Bounds on He₅H⁹⁺ (regular octahedron, R = 1.25 bohr) carried over from other molecules

Two electrons move in the continuum around fixed nuclei: He(1) and He(2) are the poles of a regular octahedron with every edge R, and He(3), He(4), He(5) and H go round its equator, where R = 1.25. In atomic units Ĥ = h₁ + h₂ + 1/r₁₂, with h = −∇²/2 − 2/r_He(1) − 2/r_He(2) − 2/r_He(3) − 2/r_He(4) − 2/r_He(5) − 1/r_H. Energies omit the nuclear repulsion, 4·2/1.25 + 8·4/1.25 + 2/1.7678 + 2·4/1.7678 ≈ 37.657. The point group is C4v, with He(1) at (0, −0.88, −0.08), He(4) at (0, 0, 0.80) and H at (0, 0, −0.96) and the others placed by symmetry. How well do certified results for other charges and sizes bound the energy E of its lowest singlet and triplet, with no new integral?

Bounds are rounded outwards (lower ones down, upper ones up), with L/κ and its weighted sum rounded down and the cost of missing charge up. Percentages come from the printed numbers.

Let another molecule have the certified lower bound L, and fit on some of these centres when enlarged κ times. Scaling gives κT − ΣZ/r + 1/r₁₂ ≥ L/κ with its charges Z, where T is the kinetic energy. Averaging over equivalent placings shares those charges out. From a library of solved molecules of comparable charge and size, a linear program picks some, with weights w that use no more repulsion than Ĥ has (Σw ≤ 1), and leave a share t = 1 − Σwκ ≥ 0 of T. If charges totalling z are missing once w is rounded down, they and tT are bounded like a hydrogenic atom, which costs z²/t for singlets and 5z²/(8t) for triplets. Then E is at least Σ wL/κ less that cost. Each row names a molecule, its charges and the centres that it is put on, and κ is the first two centres' distance here over that in the molecule (rounded up if irrational).

singlets of diatomics | L | κ | Z at He(1) | Z at He(4) | Z at H | L/κ | w
B₂⁸⁺ (5, 5) on He(1), He(4) | −32.327 | 1.25/1.25 = 1 | 1.25 | 5 | 0 | −32.327 | 0.2
B₂⁸⁺ (5, 5) on He(1), He(2) | −29.508 | 1.767767/2 ≈ 0.88389 | 2.5 | 0 | 0 | −33.385 | 0.433
B₂⁸⁺ (5, 5) on He(4), H | −29.508 | 1.767767/2 ≈ 0.88389 | 0 | 5 | 5 | −33.385 | 0.2
O₂¹⁴⁺ (8, 8) on He(1), He(2) | −76.025 | 1.767767/1.25 ≈ 1.41422 | 4 | 0 | 0 | −53.758 | 0.153
O₂¹⁴⁺ (8, 8) on He(1), He(2) | −79.077 | 1.767767/1 ≈ 1.76777 | 4 | 0 | 0 | −44.733 | 0.012
weighted sum |  | 0.99709127 | 1.9925 | 2 | 1 | −36.3599 | 0.998

With z = 4·0.0075 and t = 0.00290873, E ≥ −36.3599 − 0.3095 = −36.6694.

singlets of up to five centres | L | κ | Z at He(1) | Z at He(4) | Z at H | L/κ | w
C₃¹⁶⁺ (6, 6, 6) on He(1), He(4), He(2) | −58.125 | 1.25/1 = 1.25 | 3 | 6 | 0 | −46.500 | 0.048
He₅⁸⁺ (2, 2, 2, 2, 2) on He(4), He(1), He(3), He(2), He(5) | −17.819 | 1.25/1.25 = 1 | 2 | 2 | 0 | −17.819 | 0.354
He₄⁶⁺ (2, 2, 2, 2) on He(1), He(3), He(2), He(5) | −9.692 | 1.25/2 = 0.625 | 2 | 0 | 0 | −15.508 | 0.322
He₄⁶⁺ (2, 2, 2, 2) on He(1), He(4), He(2), H | −9.692 | 1.25/2 = 0.625 | 1 | 2 | 2 | −15.508 | 0.048
Be₄¹⁴⁺ (4, 4, 4, 4) on He(1), He(4), He(2), H | −46.954 | 1.25/0.8 = 1.5625 | 2 | 4 | 4 | −30.051 | 0.225
weighted sum |  | 0.9968125 | 1.994 | 1.992 | 0.996 | −21.0394 | 0.997

With z = 4·0.006 + 0.008 + 0.004 and t = 0.0031875, E ≥ −21.0394 − 0.4066 = −21.4460.

singlets of up to six centres | L | κ | Z at He(1) | Z at He(4) | Z at H | L/κ | w
He₆¹⁰⁺ (2, 2, 2, 2, 2, 2) on He(1), He(2), He(3), He(4), He(5), H | −21.488 | 1.767767/1.767767 = 1 | 2 | 2 | 2 | −21.488 | 0.5
He₅⁸⁺ (2, 2, 2, 2, 2) on He(4), He(1), He(3), He(2), He(5) | −17.819 | 1.25/1.25 = 1 | 2 | 2 | 0 | −17.819 | 0.5
weighted sum |  | 1 | 2 | 2 | 1 | −19.6535 | 1

No charge is missing, so E ≥ −19.6535. From above, the library's best singlet trial function for this shape, that of He₄H₂⁸⁺ (2, 2, 2, 1, 2, 1) on He(1), He(2), He(3), He(4), He(5), H, with κ = 1, has T ≤ 3.708, 1/r₁₂ ≤ 0.999 and Σ1/r ≥ 2.268 at He(1)/He(2)/He(3)/He(5) and 1.957 at He(4)/H, so E ≤ 3.708 + (0.999 − 8·2.268 − 3·1.957) ≤ −19.308.

triplets of diatomics | L | κ | Z at He(1) | Z at He(4) | Z at H | L/κ | w
B₂⁸⁺ (5, 5) on He(1), He(2) | −29.508 | 1.767767/2 ≈ 0.88389 | 2.5 | 0 | 0 | −33.385 | 0.44
B₂⁸⁺ (5, 5) on He(4), H | −29.508 | 1.767767/2 ≈ 0.88389 | 0 | 5 | 5 | −33.385 | 0.2
C₂¹⁰⁺ (6, 6) on He(1), He(2) | −43.352 | 1.767767/1.5 ≈ 1.17852 | 3 | 0 | 0 | −36.786 | 0.216
NC¹¹⁺ (7, 6) on He(4), He(1) | −54.574 | 1.25/1 = 1.25 | 1.5 | 7 | 0 | −43.660 | 0.004
N₂¹²⁺ (7, 7) on He(1), He(4) | −62.065 | 1.25/1 = 1.25 | 1.75 | 7 | 0 | −49.652 | 0.138
weighted sum |  | 0.99774992 | 1.9955 | 1.994 | 1 | −36.3388 | 0.998

With z = 4·0.0045 + 0.006 and t = 0.00225008, E ≥ −36.3388 − 0.1600 = −36.4988.

triplets of up to five centres | L | κ | Z at He(1) | Z at He(4) | Z at H | L/κ | w
C₃¹⁶⁺ (6, 6, 6) on He(1), He(4), He(2) | −57.552 | 1.25/1 = 1.25 | 3 | 6 | 0 | −46.042 | 0.048
He₅⁸⁺ (2, 2, 2, 2, 2) on He(4), He(1), He(3), He(2), He(5) | −16.246 | 1.25/1.25 = 1 | 2 | 2 | 0 | −16.246 | 0.354
He₄⁶⁺ (2, 2, 2, 2) on He(1), He(3), He(2), He(5) | −9.382 | 1.25/2 = 0.625 | 2 | 0 | 0 | −15.012 | 0.322
He₄⁶⁺ (2, 2, 2, 2) on He(1), He(4), He(2), H | −9.382 | 1.25/2 = 0.625 | 1 | 2 | 2 | −15.012 | 0.048
Be₄¹⁴⁺ (4, 4, 4, 4) on He(1), He(4), He(2), H | −44.143 | 1.25/0.8 = 1.5625 | 2 | 4 | 4 | −28.252 | 0.225
weighted sum |  | 0.9968125 | 1.994 | 1.992 | 0.996 | −19.8723 | 0.997

With z = 4·0.006 + 0.008 + 0.004 and t = 0.0031875, E ≥ −19.8723 − 0.2542 = −20.1265.

triplets of up to six centres | L | κ | Z at He(1) | Z at He(4) | Z at H | L/κ | w
He₆¹⁰⁺ (2, 2, 2, 2, 2, 2) on He(1), He(2), He(3), He(4), He(5), H | −19.671 | 1.767767/1.767767 = 1 | 2 | 2 | 2 | −19.671 | 0.5
He₅⁸⁺ (2, 2, 2, 2, 2) on He(4), He(1), He(3), He(2), He(5) | −16.246 | 1.25/1.25 = 1 | 2 | 2 | 0 | −16.246 | 0.5
weighted sum |  | 1 | 2 | 2 | 1 | −17.9585 | 1

No charge is missing, so E ≥ −17.9585. From above, the library's best triplet trial function for this shape, that of He₄H₂⁸⁺ (2, 2, 2, 1, 2, 1) on He(1), He(2), He(3), He(4), He(5), H, with κ = 1, has T ≤ 5.201, 1/r₁₂ ≤ 0.732 and Σ1/r ≥ 2.291 at He(1)/He(2)/He(3)/He(5) and 1.786 at He(4)/H, so E ≤ 5.201 + (0.732 − 8·2.291 − 3·1.786) ≤ −17.753.

Solving this system directly shows the losses. In brackets is each bound's distance from the direct upper bound, relative to the ionization energy (the ion's ground energy, from a separate trial function, less this level's upper bound: −10.316 + 19.527 = 9.211 for ¹A₁, −10.316 + 17.882 = 7.566 for ³E):

spin | direct enclosure | direct, without electron repulsion | carried lower bounds | carried upper bound
singlet | [−19.527897, −19.527783] | −20.634 (12%) | −36.6694 (186%), −21.4460 (21%), −19.6535 (1.4%) | −19.308 (2.4%)
triplet | [−17.8826823, −17.8826029] | −18.660 (10%) | −36.4988 (246%), −20.1265 (30%), −17.9585 (1.0%) | −17.753 (1.7%)

The carried bounds alone put the triplet at least 1.3495 above the singlet.